Intermediate Hamiltonians for a charge with two screening lengths in two dimensions

In the continuum in two dimensions, H = −½∇² + V(r) in atomic units, with V(r) = −(30e^(−r) + 2e^(−10r))/r. Bound the lowest level E with |m| = 1 and with |m| = 2, by splitting off a solvable Coulomb Hamiltonian H₀ and projecting the rest on N functions. Errors, in brackets, are relative to the binding energy.

Bounds are rounded outwards (lower ones down, upper ones up), and the Sturmians' κ and Z in the safe direction. Errors come from the printed numbers.

Write H = H₀ + W with W > 0. By Cauchy–Schwarz, W ≥ Σ|i⟩(B⁻¹)ᵢⱼ⟨j| for any N functions, where Bᵢⱼ = ⟨i|1/W|j⟩. Bazley takes H₀'s lowest eigenstates, so the levels are bounded below by those of an N×N matrix, but capped at the first level of H₀ that is left out. Ritz's upper bound uses ⟨i|W|j⟩ in place of B⁻¹. Integrals and eigenvalues are enclosed in interval arithmetic, and errors are measured from the middle of a validated node count's interval. The tables give that matrix's lowest eigenvalue, the cap, and the resulting bounds.

For |m| = 1, −185.634433 < E < −185.634431, and the next level is between −48.5748 and −48.5747. The base potential −32/r leaves W = 2(16 − 15e^(−r) − e^(−10r))/r. H₀'s levels begin −2048/9, −81.92 and −2048/49, and its first two reduced radial functions are r^(3/2) e^(−64r/3) and (1 − 128r/15)r^(3/2) e^(−64r/5). In the first, ⟨1/W⟩ ≈ 0.02395806, whose inverse 41.7396 replaces ⟨W⟩ ≈ 41.9676. For N = 2, with normalized functions, B ≈ [[0.0239581, −0.00126887], [−0.00126887, 0.0302120]] and B⁻¹ ≈ [[41.8326, 1.75692], [1.75692, 33.1732]].
N | matrix's lowest | cap | lower | Ritz | lower, next level
1 | −185.816 | −81.92 | −185.82 (0.10%) | −185.587 (0.026%) | −82.0 (69%)
2 | −185.745 | −2048/49 | −185.75 (0.062%) | −185.616 (0.0099%) | −48.73 (0.32%)
3 | −185.7289 | −2048/81 | −185.729 (0.051%) | −185.620 (0.0078%) | −48.69 (0.24%)
4 | −185.7223 | −2048/121 | −185.723 (0.048%) | −185.622 (0.0067%) | −48.672 (0.20%)
6 | −185.7171 | −2048/225 | −185.718 (0.045%) | −185.623 (0.0062%) | −48.660 (0.18%)

Bound Coulomb states are not complete, but the Sturmians Sₙ, which are r^(3/2) e^(−κr) times Laguerre polynomials orthonormal in the weight 1/r, are. With a base −Z/r, they make H₀ + ½κ² diagonal, with entries κ(n + 1.5) − Z for n = 0, 1, …. Projecting W on Sₙ/r then proves E ≥ −½κ² if that diagonal plus B⁻¹ is positive, and no omitted entry is negative. Any Z ≥ 32 keeps W positive, and Z is taken about as large as the omitted entries allow. The Ritz column uses its own κ, at which −½κ² is its result. For N = 1, κ = 19.271 and Z = 48 give the entries −19.0935 and 0.1775, and B⁻¹ ≈ 19.09362 lifts the first to 0.00012. For N = 2, κ = 19.26839 and Z = 67 give the entries −38.097415, −18.829025 and 0.439365. Then B ≈ [[0.02620922226, 0.001045978899], [0.001045978899, 0.02525429283]], and the sum [[0.1202652, −1.582895], [−1.582895, 20.83376]] has determinant 0.000020.
N | κ | Z | lower | Sturmian Ritz | time
1 | 19.271 | 48 | −185.686 (0.028%) | −183.9 (0.93%) | 60 ms
2 | 19.26839 | 67 | −185.63543 (0.00054%) | −185.597 (0.020%) | 0.2 s
From below, one Sturmian beats the best result with six bound states.

For |m| = 2, −47.115573 < E < −47.115572, and the next level is between −14.1920 and −14.1919. With the base −32/r, H₀'s levels begin −81.92, −2048/49 and −2048/81, and its first two reduced radial functions are r^(5/2) e^(−64r/5) and (1 − 128r/35)r^(5/2) e^(−64r/7). In the first, ⟨1/W⟩ ≈ 0.0288240, whose inverse 34.6933 replaces ⟨W⟩ ≈ 35.0524. For N = 2, with normalized functions, B ≈ [[0.028824025, −0.0023156666], [−0.0023156666, 0.036317694]] and B⁻¹ ≈ [[34.871911, 2.2234815], [2.2234815, 27.676560]].
N | matrix's lowest | cap | lower | Ritz | lower, next level
1 | −47.227 | −2048/49 | −47.23 (0.24%) | −46.86 (0.54%) | −41.8 (195%)
2 | −47.1975 | −2048/81 | −47.198 (0.17%) | −47.055 (0.13%) | −25.3 (78%)
3 | −47.1829 | −2048/121 | −47.183 (0.14%) | −47.079 (0.078%) | −17.0 (20%)
4 | −47.1761 | −2048/169 | −47.177 (0.13%) | −47.086 (0.063%) | −14.231 (0.28%)
6 | −47.1702 | −2048/289 | −47.171 (0.12%) | −47.092 (0.050%) | −14.229 (0.26%)

With Sturmians, the entries are κ(n + 2.5) − Z. For N = 1, κ = 9.747 and Z = 34.1 give the entries −9.7325 and 0.0145, and B⁻¹ ≈ 9.73347 lifts the first to 0.00097. For N = 2, κ = 9.7103 and Z = 43 give the entries −18.72425, −9.01395 and 0.69635. Then B ≈ [[0.052572828, 0.0071601147], [0.0071601147, 0.049433793]], and the sum [[0.679760, −2.81053], [−2.81053, 11.6222]] has determinant 0.0012.
N | κ | Z | lower | Sturmian Ritz | time
1 | 9.747 | 34.1 | −47.51 (0.84%) | −43.5 (7.7%) | 60 ms
2 | 9.7103 | 43 | −47.145 (0.062%) | −46.79 (0.69%) | 0.2 s
3 | 9.70745 | 53 | −47.1173 (0.0037%) | −47.084 (0.067%) | 0.3 s
4 | 9.707287 | 63 | −47.11572 (0.00031%) | −47.1122 (0.0072%) | 0.4 s
From below, two Sturmians beat the best result with six bound states.